First hole band in a continuum model of twisted bilayer WSe₂ at 2°

Take a moiré period of 9.5 nm and a mass of 0.43 mₑ, rounded so that a wave p = (h, j), in reciprocal vectors 60° apart, costs 52|p|² = 52(h² + hj + j²) meV. Summing over g = (1, 0), (−1, 1), (0, −1), and with illustrative couplings, one valley's holes see −22 Σ cos(g·r + 90°) in layer 1 and −22 Σ cos(g·r − 90°) in layer 2. Tunnelling out of layer 2 multiplies by −24 Σ exp(iq·r), over q = (−1/3, −1/3), (2/3, −1/3), (−1/3, 2/3). Bloch vector k has p = k + G + K in layer 1 and k + G − K in layer 2, with K = (1/3, 1/3). G is any reciprocal vector. With bands E₁(k) ≤ E₂(k) ≤ …, bound the first one's width W and the gap Δ = min E₂ − max E₁, and test whether the band is topological.

Bounds not marked as approximate are rounded outwards (lower ones down, upper ones up), scaled squared distances up and margins down. Percentages and bounds on W and Δ come from the printed numbers.

The potential is at least −57.2 and the tunnelling at most 72 in norm, so H ≥ 52|p|² − 129.2. Using that on the waves beyond a cutoff, in the Schur complement, gives a lower matrix to set against Ritz's. At Γ and ±K, combine each wave with its turns by 120°, which takes (1, 0) to (−1, 1), and by 240°, weighted by 1, ωᵐ and ω²ᵐ, with ω = exp(2πi/3). H conserves this rotation index m, and the waves with |p|² ≤ 1/3 give these small matrices:

k | m | layer: diagonal entry | size of coupling | lowest level ≤ | with more waves
Γ | 0 | 1: 52/3 − 22 cos 90° = 52/3; 2: 52/3 − 22 cos 90° = 52/3 | 48 | −30.66 | [−37.26, −37.25]
Γ | 1 | 1: 52/3 − 22 cos 210° ≈ 36.39; 2: 52/3 − 22 cos 210° ≈ 36.39 | 24 | 12.39 | [−12.14, −12.13]
Γ | 2 | 1: 52/3 − 22 cos 330° ≈ −1.719; 2: 52/3 − 22 cos 330° ≈ −1.719 | 24 | −25.71 | [−27.53, −27.52]
K | 0 | 1: 52/3 − 22 cos 90° = 52/3; 2: 0 | 24√3 | −33.79 | [−42.48, −42.47]
K | 1 | 1: 52/3 − 22 cos 330° ≈ −1.719 | – | −1.71 | [−19.93, −19.92]
K | 2 | 1: 52/3 − 22 cos 210° ≈ 36.39 | – | 36.39 | [−5.70, −5.69]

Inversion with the layers swapped gives −K the levels of K, with the same m. In the whole zone |k| ≤ 1/√3, and one lower matrix serves for all levels below −18 if the omitted waves lie higher:

waves | omitted waves at least | upper − lower for E₁ and E₂ at the corners
24 | 52(√(13/3) − 1/√3)² − 129.2 ≈ −12 | up to about 133
42 | 52(√(19/3) − 1/√3)² − 129.2 ≈ 66 | up to about 0.070
72 | 52(√(31/3) − 1/√3)² − 129.2 ≈ 232 | up to about 0.00033

The symmetry k → −k, the rotations and a mirror with complex conjugation leave 1/12 of the zone, a triangle with corners Γ = (0, 0), M = (1/2, 0) and K = (1/3, 1/3). Cut it into cells, and let μ ≤ E₁ be the lower matrix's least eigenvalue. For any point c, μ − 52|k − c|² is concave in k, so its least value at the corners bounds the whole cell. With rounded entries, four triangles give E₁ ≥ −43.40:

corners | μ there | c | 52 × squared distance to c | least difference
Γ, M, (1/6, 1/6) | −37.26, −42.06, −40.75 | (0.34, 0) | 6.02, 1.34, 1.51 | −43.40
(1/6, 1/6), (1/3, 1/12), K | −40.75, −41.66, −42.48 | (0.32, 0.25) | 2.25, 1.34, 0.43 | −43.00
(1/3, 1/12), (5/12, 1/6), K | −41.66, −42.26, −42.48 | (0.33, 0.24) | 1.25, 0.34, 0.47 | −42.95
(1/3, 1/12), M, (5/12, 1/6) | −41.66, −42.06, −42.26 | (0.45, 0.1) | 0.83, 0.39, 0.18 | −42.49

From above, freeze each cell's lowest state at its centre. Its energy is convex in k, so the corners prove E₁ ≤ −35.68:

corners | frozen state's energy there
Γ, (1/4, 0), (1/12, 1/12) | −35.68, −39.27, −38.40
(1/12, 1/12), (1/4, 0), (1/6, 1/6) | −38.28, −39.67, −40.38
(1/6, 1/6), M, K | −39.91, −40.60, −41.37
(1/4, 0), M, (1/6, 1/6) | −39.88, −41.21, −39.77

E₂ is bounded from below like E₁, after adding to the lower matrix a large multiple of the projector on the centre's lowest state, which has rank one. Conversely, E₁ ≤ −42.47634 at K, E₁ ≥ −37.25847 at Γ and E₂ ≤ −27.52652 at Γ, so Δ ≤ 9.73195 and W ≥ 5.21787. The slack is the distance to that, as a share of it. Now bisect the worst cell repeatedly, each half keeping its parent's bound if that is better. Here the corner values and distances aren't rounded.

triangles, at most | min E₁ ≥ | max E₁ ≤ | min E₂ ≥ | W ≤ | slack | time
4 | −43.36 | −35.68 | −28.52 | 7.68 | 47% | 0.3 s
16 | −42.502 | −37.257 | −27.527 | 5.245 | 0.52% | 1.6 s
64 | −42.47641 | −37.25791 | −27.52694 | 5.21850 | 0.012% | 3.4 s

So 5.21787 ≤ W ≤ 5.21850 and 9.73097 ≤ Δ ≤ 9.73195 meV. The band is isolated, with Δ/W ≥ 1.8, and has m = 0, 0 and 0 at Γ, K and −K. Up to sign, their sum is the Chern number modulo 3, so that is a multiple of 3, perhaps zero.

As the bias (half of which is added to layer 1, and half taken from the last layer) varies from its 0 meV, these are the lowest state's m and the least margin by which it lies below the next:

bias | Γ | K | −K
0 | 0, by 9.7 | 0, by 22 | 0, by 22
5 | 0, by 9.5 | 0, by 24 | 0, by 20
15 | 0, by 8.4 | 0, by 29 | 0, by 16
40 | 0, by 3.4 | 0, by 35 | 0, by 7.3
80 | 2, by 3.9 | 0, by 36 | 1, by 2.1

So bands 1 and 2 touch at Γ and −K between 40 and 80.